Quantum Max Cut on a graph with 13 vertices and 23 edges

On 13 qubits, hᵢⱼ = (1 − SWAPᵢⱼ)/2 projects on a singlet. Bound the top eigenvalue λ of Σ hᵢⱼ over the 23 edges 1–2, 1–5, 2–3, 2–10, 3–4, 3–5, 3–8, 4–5, 4–11, 4–12, 5–6, 5–7, 6–7, 6–10, 7–8, 7–12, 8–9, 8–12, 9–10, 9–13, 10–11, 11–12, 12–13.

Bounds are rounded outwards (lower ones down, upper ones up). Percentages come from the printed bounds, and the share of λ that the matching achieves is rounded down.

Any state's score bounds λ from below. A maximum cut, {1,3,4,7,8,10,13} | {2,5,6,9,11,12}, misses 3–4, 3–8, 5–6, 7–8, 11–12, and scores 18/2 as a product state. Singlets on the matching 2–10, 3–4, 5–6, 7–8, 9–13, 11–12 leave 1/4 on the other edges, and score 6 + 17/4 = 10.25.

From above, a star of d edges has Σh ≤ (d+1)/2, so the positive parts of 2⟨h⟩ − 1 form a fractional matching. Its dual, yᵢ + yⱼ ≥ 1 with y = 1/2 on every vertex, gives λ ≤ (23 + 6.5)/2 = 14.75.

Squares of Hermitian operators are nonnegative, and expand by h² = h and {hᵢⱼ, hᵢₖ} = (hᵢⱼ + hᵢₖ − hⱼₖ)/2. Images are under (1 13)(2 9)(3 8)(4 7)(5 12)(6 11).
  (5 − 3h₁,₂ − 4h₁,₅)² = 25 − 15h₁,₂ − 18h₁,₅ − 6h₂,₅, weight 10, 2 images
  (2 − (h₁,₂ + h₂,₃ + h₂,₁₀))² = 4 − 2(h₁,₂ + h₂,₃ + h₂,₁₀) − 0.5(h₁,₃ + h₁,₁₀ + h₃,₁₀), weight 57, 2 images
  (8 − 5h₂,₃ − 2h₃,₄ − h₃,₅ − 4h₃,₈)² = 64 − 37.5h₂,₃ − 18h₃,₄ − 9.5h₃,₅ − 32h₃,₈ − 5h₂,₄ − 2.5h₂,₅ − 10h₂,₈ − h₄,₅ − 4h₄,₈ − 2h₅,₈, weight 4, 2 images
  (3 − 2(h₁,₅ + h₄,₅) − h₃,₅)² = 9 − 5(h₁,₅ + h₄,₅) − 3h₃,₅ − (h₁,₃ + h₃,₄) − 2h₁,₄, weight 17, 2 images
  (4 − (h₂,₁₀ + h₉,₁₀) − 2(h₆,₁₀ + h₁₀,₁₁))² = 16 − 4.5(h₂,₁₀ + h₉,₁₀) − 8(h₆,₁₀ + h₁₀,₁₁) − (h₂,₆ + h₂,₁₁ + h₆,₉ + h₉,₁₁) − 0.5h₂,₉ − 2h₆,₁₁, weight 33
  (3 − 2(h₃,₄ + h₃,₅ + h₄,₅))² = 9 − 6(h₃,₄ + h₃,₅ + h₄,₅), weight 29, 2 images
  (3 − 2(h₄,₁₁ + h₄,₁₂ + h₁₁,₁₂))² = 9 − 6(h₄,₁₁ + h₄,₁₂ + h₁₁,₁₂), weight 44, 2 images
The weighted sum is ≥ 0, with constant 2×10×25 + 2×57×4 + 2×4×64 + 2×17×9 + 33×16 + 2×29×9 + 2×44×9 = 3616. Dropping non-edges, each coefficient of −h should reach 264:
  1–2, 9–13: 10×15 + 57×2 = 264
  1–5, 12–13: 10×18 + 17×5 = 265
  2–3, 8–9: 57×2 + 4×37.5 = 264
  2–10, 9–10: 57×2 + 33×4.5 = 262.5, short by 1.5 each
  3–4, 7–8: 4×18 + 17×1 + 29×6 = 263, short by 1 each
  3–5, 8–12: 4×9.5 + 17×3 + 29×6 = 263, short by 1 each
  3–8: 2×4×32 = 256, short by 8
  4–5, 7–12: 4×1 + 17×5 + 29×6 = 263, short by 1 each
  4–11, 6–7: 44×6 = 264
  4–12, 5–7: 44×6 = 264
  5–6, 11–12: 44×6 = 264
  6–10, 10–11: 33×8 = 264
Since h ≤ 1, λ ≤ (3616 + 17)/264 < 13.7614.

Diagonalization certifies 12.1746 ≤ λ ≤ 12.1747. Measured from the lower end, the stars are 21% off and these squares 13%. At level k of a hierarchy, a semidefinite program finds the best sum of squares of degree-k polynomials in Paulis or swaps:
  Pauli level 1 (42 moments): λ ≤ 17.1762, 41% off
  swap level 1 (1137 moments, 0.7 s): λ ≤ 12.8179, 5.3% off
  Pauli level 2 (1137 moments, 1 s): λ ≤ 12.5574, 3.1% off

Uncertified ⟨h⟩ at swap level 1 (in brackets, the top eigenstate), for one edge of each symmetry class: 0.73 (0.76) on 1–2, 0.69 (0.66) on 1–5, 0.63 (0.48) on 2–3, 0.50 (0.47) on 2–10, 0.45 (0.49) on 3–4, 0.49 (0.45) on 3–5, 0.64 (0.73) on 3–8, 0.48 (0.36) on 4–5, 0.71 (0.54) on 4–11, 0.47 (0.68) on 4–12, 0.31 (0.14) on 5–6, 0.63 (0.67) on 6–10. The relaxation puts 24.301 on the 78 pairs within {1…13}, where a total spin ≥ 1/2 allows (13 − 1)(13 + 3)/8 = 24. That constraint alone gives 12.7595, closing 9% of the gap.

By the printed squares alone, the matching achieves 10.25/13.7614 ≥ 74.4% of λ.